Slowest relaxation of a stirred mixture of 3 species

N particles react by
2A ⇌ A + B, k = 3 forward, 3 back
2A ⇌ 2B, k = 2 forward, 2 back
2A ⇌ B + C, k = 2 forward, 1 back
A + B ⇌ 2B, k = 1 forward, 1 back
2B ⇌ B + C, k = 4 forward, 2 back
B + C ⇌ 2C, k = 6 forward, 3 back
at rates k·nn′/N, or k·n(n − 1)/N for like reactants. Bound the master equation's least nonzero decay rate Δ, over all compositions, as N → ∞.

All bounds are rounded outwards (lower ones down, upper ones up). The percentage width comes from the printed bounds.

Write dp/dt = −Hp/N. Detailed balance holds at A:B:C = 1:1:2, so H is similar to a sum of positive terms hᵢⱼ, one for each pair of particles. Two particles: H = [[14,−3,−4,−1,0], [−6,4,−2,0,0], [−4,−1,14,−2,0], [−4,0,−8,9,−6], [0,0,0,−6,6]] on AA,AB,BB,BC,CC; and H = 0 on any other pair. So a pair term has norm at most 18.596.

Upper bounds. The fractions obey a′ = −11a² + 2ab + 5b² + 2bc, b′ = 9a² − 2ab − 9b² − 5bc + 3c², c′ = 2a² + 4b² + 3bc − 3c². Near an equilibrium, linear observables are eigenfunctions up to an error of order 1/√N, so each nonzero eigenvalue x of the linearized dynamics is at least Δ. Its matrix is minus the Jacobian. For example, by composition A:B:C,
1:1:2 has [[20,−16,−2], [−16,30,−7], [−4,−14,9]]/4, x(x − 4)(4x − 43) = 0, so Δ ≤ 4.

Lower bounds. H² sums products of pair terms that coincide (≥ 0), share one particle (T) or are disjoint (R ≥ 0). If T + tR ≥ κH for n particles and some fixed t, averaging over the n-subsets of N particles gives T + tR(n − 3)/(N − 3) ≥ κH(N − 2)/(n − 2). For large N the left side is at most H², so Δ ≥ κ/(n − 2). For n = 3, κ is the least generalized eigenvalue away from the zero mode. On the class of connected states on which H acts:
AAA,AAB,AAC,ABB,ABC,ACC,BBB,BBC,BCC,CCC: H = [[42,−6,0,−4,−1,0,0,0,0,0], [−18,22,0,−8,0,0,−12,−2,0,0], [0,0,14,0,−3,0,0,−4,−2,0], [−12,−8,0,22,−2,0,−6,0,0,0], [−12,0,−6,−8,13,−6,0,−2,0,0], [0,0,0,0,−6,6,0,0,0,0], [0,−4,0,−2,0,0,42,−4,0,0], [0,−4,−4,0,−1,0,−24,32,−10,0], [0,0,−4,0,0,0,0,−20,24,−18], [0,0,0,0,0,0,0,0,−12,18]], T = [[1230,−252,6,−102,−32,0,96,14,0,0], [−756,406,8,−144,26,0,−378,−30,14,0], [36,16,4,24,−27,18,96,−40,−6,18], [−306,−144,12,322,−16,0,−252,24,0,0], [−384,104,−54,−64,80,−24,96,−54,12,0], [0,0,36,0,−24,0,0,12,0,0], [96,−126,16,−84,8,0,1230,−204,28,0], [84,−60,−40,48,−27,6,−1224,842,−378,144], [0,56,−12,0,12,0,336,−756,654,−486], [0,0,24,0,0,0,0,192,−324,324]], κ = −4.423
That proves nothing.

Lower bounds on Δ as n grows. Knabe's version uses only the n-particle gap ε and the pair term's norm, and the other columns are κ/(n − 2):
n | largest matrix | gap ε of H ≥ | Knabe (ε − 18.596)/(n − 2) | t = 0 | t = 1 | t = 100 | seconds
3 | 10 | 2.6 | none | fails (≈ −4.4) | fails (≈ −4.4) | fails (≈ −4.4) | 0.02
4 | 15 | 5.276 | none | fails (≈ −1.1) | 0.542 | 3.44 | 0.03
5 | 21 | 8.681 | none | 0.343 | 1.59 | 3.942 | 0.03
7 | 36 | 17.76 | none | 0.943 | 2.61 | 3.977 | 0.04
10 | 66 | 33.82 | 1.903 | 1.19 | 3.32 | 3.987 | 0.05
15 | 136 | 54.56 | 2.76 | 1.37 | 3.62 | 3.9930 | 0.1
25 | 351 | 94.72 | 3.30 | 1.51 | 3.79 | 3.9962 | 0.8

So 3.9962 ≤ Δ ≤ 4, a width of 0.095% of the upper bound. A worst state (uncertified) at n = 25, t = 100 has mean composition 26:24:50%, against 25:25:50% for the best equilibrium above.